Casimir bounds for a Heisenberg magnet on a graph of eight sites and 14 bonds

Site i has spin sᵢ and spin vector Sᵢ (ħ = 1). Enclose the lowest eigenvalue E₀ of
  (a) H = S₁·S₂ + S₁·S₃ + S₁·S₄ + S₂·S₃ + S₂·S₄ + S₃·S₅ + S₃·S₆ + S₄·S₅ + S₄·S₆ + S₅·S₇ + S₅·S₈ + S₆·S₇ + S₆·S₈ + S₇·S₈, with all spins 3/2
  (b) H = S₁·S₂ + 3S₁·S₃ + 3S₁·S₄ + 3S₂·S₃ + 3S₂·S₄ + 3S₃·S₅ + 3S₃·S₆ + 3S₄·S₅ + 3S₄·S₆ + 3S₅·S₇ + 3S₅·S₈ + 3S₆·S₇ + 3S₆·S₈ + S₇·S₈, with all spins 1

(a) Giving each term its own lowest eigenvalue, E₀ ≥ −105/2. Larger blocks can do better, and the addition of angular momenta solves some of them.

If the spins of two groups of sites add up to p ≥ q, the scalar product of their spin vectors is at least −q(p + 1). Allowing stars (a site with some of its neighbours), write H as the sum of the left sides in
  (1/2)S₁·(S₂ + S₃ + S₄) ≥ −(1/2)·(3/2)·(11/2) = −33/8
  (1/2)S₂·(S₁ + S₃ + S₄) ≥ −33/8
  (1/2)S₃·(S₁ + S₂ + S₅ + S₆) ≥ −(1/2)·(3/2)·7 = −21/4
  (1/2)S₄·(S₁ + S₂ + S₅ + S₆) ≥ −21/4
  (1/2)S₅·(S₃ + S₄ + S₇ + S₈) ≥ −21/4
  (1/2)S₆·(S₃ + S₄ + S₇ + S₈) ≥ −21/4
  (1/2)S₇·(S₅ + S₆ + S₈) ≥ −33/8
  (1/2)S₈·(S₅ + S₆ + S₇) ≥ −33/8
The shared terms add up: 1/2 + 1/2 = 1 for S₁·S₂, S₁·S₃, S₁·S₄, S₂·S₃, S₂·S₄, S₃·S₅, S₃·S₆, S₄·S₅, S₄·S₆, S₅·S₇, S₅·S₈, S₆·S₇, S₆·S₈, S₇·S₈. So E₀ ≥ −75/2 = −37.5.

Over all pairs of a group with total spin S, Σ Sᵢ·Sⱼ = [S(S+1) − Σ sᵢ(sᵢ+1)]/2. Allowing fully connected groups, write H as the sum of the left sides in
  (1/2)S₃·(S₁ + S₂ + S₅ + S₆) ≥ −21/4
  (1/2)S₄·(S₁ + S₂ + S₅ + S₆) ≥ −21/4
  (1/2)S₅·(S₃ + S₄ + S₇ + S₈) ≥ −21/4
  (1/2)S₆·(S₃ + S₄ + S₇ + S₈) ≥ −21/4
  (1/2)[S₁·S₂ + S₁·S₃ + S₂·S₃] ≥ (1/2)(3/4 − 3·(15/4))/2 = −21/8
  (1/2)[S₁·S₂ + S₁·S₄ + S₂·S₄] ≥ −21/8
  (1/2)[S₅·S₇ + S₅·S₈ + S₇·S₈] ≥ −21/8
  (1/2)[S₆·S₇ + S₆·S₈ + S₇·S₈] ≥ −21/8
Here 1/2 + 1/2 = 1 for S₁·S₃, S₂·S₃, S₃·S₅, S₃·S₆, S₁·S₄, S₂·S₄, S₄·S₅, S₄·S₆, S₅·S₇, S₅·S₈, S₆·S₇, S₆·S₈, S₁·S₂, S₇·S₈. So E₀ ≥ −63/2 = −31.5. Allowing bipartite blocks (two groups with every bond between them) gains nothing.

For an upper bound, take the state with
  S₁ + S₂ + S₅ + S₆ (spin 6) and S₃ + S₄ + S₇ + S₈ (spin 6) coupled to spin 0, with scalar product −42
In a group of sites at its largest spin p, Sᵢ acts as sᵢ/p times the group's spin, and an inner bond gives sᵢsⱼ. This gives ⟨H⟩ = 9/4 − 21/8 − 21/8 − 21/8 − 21/8 − 21/8 − 21/8 − 21/8 − 21/8 − 21/8 − 21/8 − 21/8 − 21/8 + 9/4 = −27.

Hence −31.5 ≤ E₀ ≤ −27, a gap of 17% of the trial energy's depth below the spectrum's mean (at 0).

(b) Term by term, E₀ ≥ −76.

Allowing stars, write H as the sum of the left sides in
  (1/2)S₁·(S₂ + S₃ + S₄) ≥ −(1/2)·1·4 = −2
  (1/2)S₂·(S₁ + S₃ + S₄) ≥ −2
  (5/2)S₃·(S₁ + S₂ + S₅ + S₆) ≥ −(5/2)·1·5 = −25/2
  (5/2)S₄·(S₁ + S₂ + S₅ + S₆) ≥ −25/2
  2S₅·(S₇ + S₈) ≥ −2·1·3 = −6
  (1/2)S₅·(S₃ + S₄ + S₇ + S₈) ≥ −(1/2)·1·5 = −5/2
  2S₆·(S₇ + S₈) ≥ −6
  (1/2)S₆·(S₃ + S₄ + S₇ + S₈) ≥ −5/2
  (1/2)S₇·(S₅ + S₆ + S₈) ≥ −2
  (1/2)S₈·(S₅ + S₆ + S₇) ≥ −2
Here 1/2 + 1/2 = 1 for S₁·S₂, S₇·S₈; 1/2 + 5/2 = 3 for S₁·S₃, S₁·S₄, S₂·S₃, S₂·S₄; 5/2 + 1/2 = 3 for S₃·S₅, S₃·S₆, S₄·S₅, S₄·S₆; 2 + 1/2 + 1/2 = 3 for S₅·S₇, S₅·S₈, S₆·S₇, S₆·S₈. So E₀ ≥ −50.

Allowing fully connected groups, write H as the sum of the left sides in
  2S₁·(S₃ + S₄) ≥ −6
  2S₂·(S₃ + S₄) ≥ −6
  (1/2)S₃·(S₁ + S₂ + S₅ + S₆) ≥ −5/2
  (1/2)S₄·(S₁ + S₂ + S₅ + S₆) ≥ −5/2
  (5/2)S₅·(S₃ + S₄ + S₇ + S₈) ≥ −25/2
  (5/2)S₆·(S₃ + S₄ + S₇ + S₈) ≥ −25/2
  (1/2)[S₁·S₂ + S₁·S₃ + S₂·S₃] ≥ (1/2)(0 − 3·2)/2 = −3/2
  (1/2)[S₁·S₂ + S₁·S₄ + S₂·S₄] ≥ −3/2
  (1/2)[S₅·S₇ + S₅·S₈ + S₇·S₈] ≥ −3/2
  (1/2)[S₆·S₇ + S₆·S₈ + S₇·S₈] ≥ −3/2
Here 2 + 1/2 + 1/2 = 3 for S₁·S₃, S₁·S₄, S₂·S₃, S₂·S₄; 1/2 + 5/2 = 3 for S₃·S₅, S₃·S₆, S₄·S₅, S₄·S₆; 5/2 + 1/2 = 3 for S₅·S₇, S₅·S₈, S₆·S₇, S₆·S₈; 1/2 + 1/2 = 1 for S₁·S₂, S₇·S₈. So E₀ ≥ −48. Allowing bipartite blocks gains nothing.

For an upper bound, take the state with
  S₃ + S₄ + S₇ + S₈ (spin 4) and S₁ + S₂ + S₅ + S₆ (spin 4) coupled to spin 0, with scalar product −20
This gives ⟨H⟩ = 1 + 3·(−5/4) + 3·(−5/4) + 3·(−5/4) + 3·(−5/4) + 3·(−5/4) + 3·(−5/4) + 3·(−5/4) + 3·(−5/4) + 3·(−5/4) + 3·(−5/4) + 3·(−5/4) + 3·(−5/4) + 1 = −43.

Hence −48 ≤ E₀ ≤ −43, a gap of 12% of the trial energy's depth below the spectrum's mean (at 0). Numerically (uncertified) E₀ ≈ −43.6632, so the lower bound has 87% of the slack.